Weighted cluster bounds for the two-orbital Hubbard model on the honeycomb lattice at n = 1

Spin-½ electrons move on an infinite two-dimensional lattice with sites A and B in each cell. Each site i also has a second orbital, labelled i′. Each cell's bonds, with the far end's cell offset in brackets, are A–B, B–A(1,0), B–A(0,1). Each site has three bonds.

  H = Σ_bonds [−t T_ij − t′ T_i′j′] + Σ_sites [U d_i + U₂ d_i′ + U′ n_i n_i′],

with T_ij = Σ_σ (c†_iσ c_jσ + h.c.), n_i = n_i↑ + n_i↓ and d_i = n_i↑ n_i↓. Here t = 1, t′ = 0.5, U = 6, U₂ = 6 and U′ = 6. There is n = 1 electron per site, and e is the ground-state energy per site. How well do clusters of 2 to 4 sites bound e from below?

Bounds are rounded outwards (lower ones down, upper ones up), and levels are rounded down unless marked “about”. Unless stated otherwise, gaps and percentages come from the printed numbers.

Single bonds. Sharing each site's terms equally among its bonds writes H as a sum of two-site operators h.
  3 per cell: h = −T_12 − 0.5 T_1′2′ + 2(d_1 + d_1′ + d_2 + d_2′) + 2(n_1 n_1′ + n_2 n_2′). With N = 0 to 8 electrons the lowest levels are 0, −1, 1 − √5 ≥ −1.2361, −0.0189, 2.1305, 5.9811, 13 − √5 ≥ 10.7639, 17 and 24.
A bond holds N = 2 on average, and that level lies on the levels' lower convex hull, so e ≥ 3/2 × [−1.2361] ≥ −1.8542.

Upper bounds come from trial states. Uncorrelated sites, filled at random so as to minimize just the on-site terms, have energy 0. A Hartree–Fock state (local spins up to 0.42, hardly any net spin) gives e ≤ −0.4748. Separate strips holding 13/15 of the bonds, in matrix-product states of bond dimension 120, give e ≤ −0.5037. A gap is the distance from a lower bound to −0.5037, relative to the energy 0.5037 gained over the uncorrelated sites.

Anderson's clusters. Averaging a ground state over the lattice's symmetries keeps its energy and gives equivalent terms equal means. All sites are equivalent. So if a cluster operator h has the same total coefficient, for each type of term, as one cell of H − μ Σ (n_i + n_i′), then 2e − 2μ = ⟨h⟩, which is at least the lowest level λ of h over all sectors of particle number and Sᶻ. Each bound has its own best μ, and a cluster's means refer to a mixture of the lowest states of h with the right density. The table gives the lower bound on e when each total is shared equally, and when the shares are optimized. Sites are named by position, so B10 is site B of cell (1,0).
row | sites | shape | bonds | largest sector | equal weights | optimized | gap | seconds
(a) | A00 B00 A01 | path | 2 | 400 | −1.2770 | −1.1779 | 134% | 0.3
(b) | A00 B00 A01 A10 | star | 3 | 4900 | −1.0602 | −0.8799 | 75% | 9

Number the sites as listed, from 1. Row (a) has bonds 12 23. In its certificate, at μ = 1.58, h is the sum over rows of the coefficient times the average of the operators.
operators | equal share | mean at equal shares (uncertified) | optimized coefficient, rounded
d_i, total 12:
  d_1, d_3 | 2/3 | 0.04 | 3.54
  d_2 | 1/3 | 0.10 | 8.46
d_i′, total 12:
  d_1′, d_3′ | 2/3 | 0.00 | 8
  d_2′ | 1/3 | 0.00 | 4
n_i n_i′, total 12:
  n_1 n_1′, n_3 n_3′ | 2/3 | 0.06 | 3.83
  n_2 n_2′ | 1/3 | 0.10 | 8.17
n_i, total −3.16:
  n_1, n_3 | 2/3 | 0.59 | −0.64
  n_2 | 1/3 | 0.82 | −2.52
n_i′, total −3.16:
  n_1′, n_3′ | 2/3 | 0.38 | −0.27
  n_2′ | 1/3 | 0.24 | −2.89
The terms that leave no choice add −3(T_12 + T_23)/2 − 1.5(T_1′2′ + T_2′3′)/2.
With 0, 1, 2, … electrons the lowest levels are about 0.00, −3.81, −5.467, −5.516, −4.83, −3.31, −1.27, 2.48, 6.83, 14.45, 22.28, 36.82, 59.36. The proved minimum gives e ≥ [−5.5157 + 1.58 × 2]/2 ≥ −1.1779. Equal weights let ⟨n_2⟩ exceed ⟨n_1⟩ by 0.23, and the optimum brings both to about 0.67.

Reweighting (a) gains 0.0991, or 13% of its gap at equal weights. By the unrounded bounds of separate runs, reweighting only n_i with n_i′ gives 31% of that gain, only d_i with d_i′ gives 30% and only n_i n_i′ gives 10%. Reweighting all but n_i with n_i′ gives 44%, all but d_i with d_i′ gives 48% and all but n_i n_i′ gives 38%.

The gap 0.6742 of (a) splits among the terms of H by the difference of their uncertified means:
term | coefficient per site | mean in the bound | in the best trial state | part of the gap
T_ij | −1.5 | 1.080 | 0.622 | 0.687
T_i′j′ | −0.75 | 0.519 | 0.00002 | 0.389
d_i | 6 | 0.054 | 0.072 | 0.108
d_i′ | 6 | 0.000 | 0.000 | 0.000
n_i n_i′ | 6 | 0.085 | 0.000 | −0.510

Result: −0.8799 ≤ e ≤ −0.5037, a gap of 75%. The lower bound comes from row (b), by a separate certificate that is not shown. The best mean-field energy found, −0.4748, is too high by 0.0289 to 0.4051.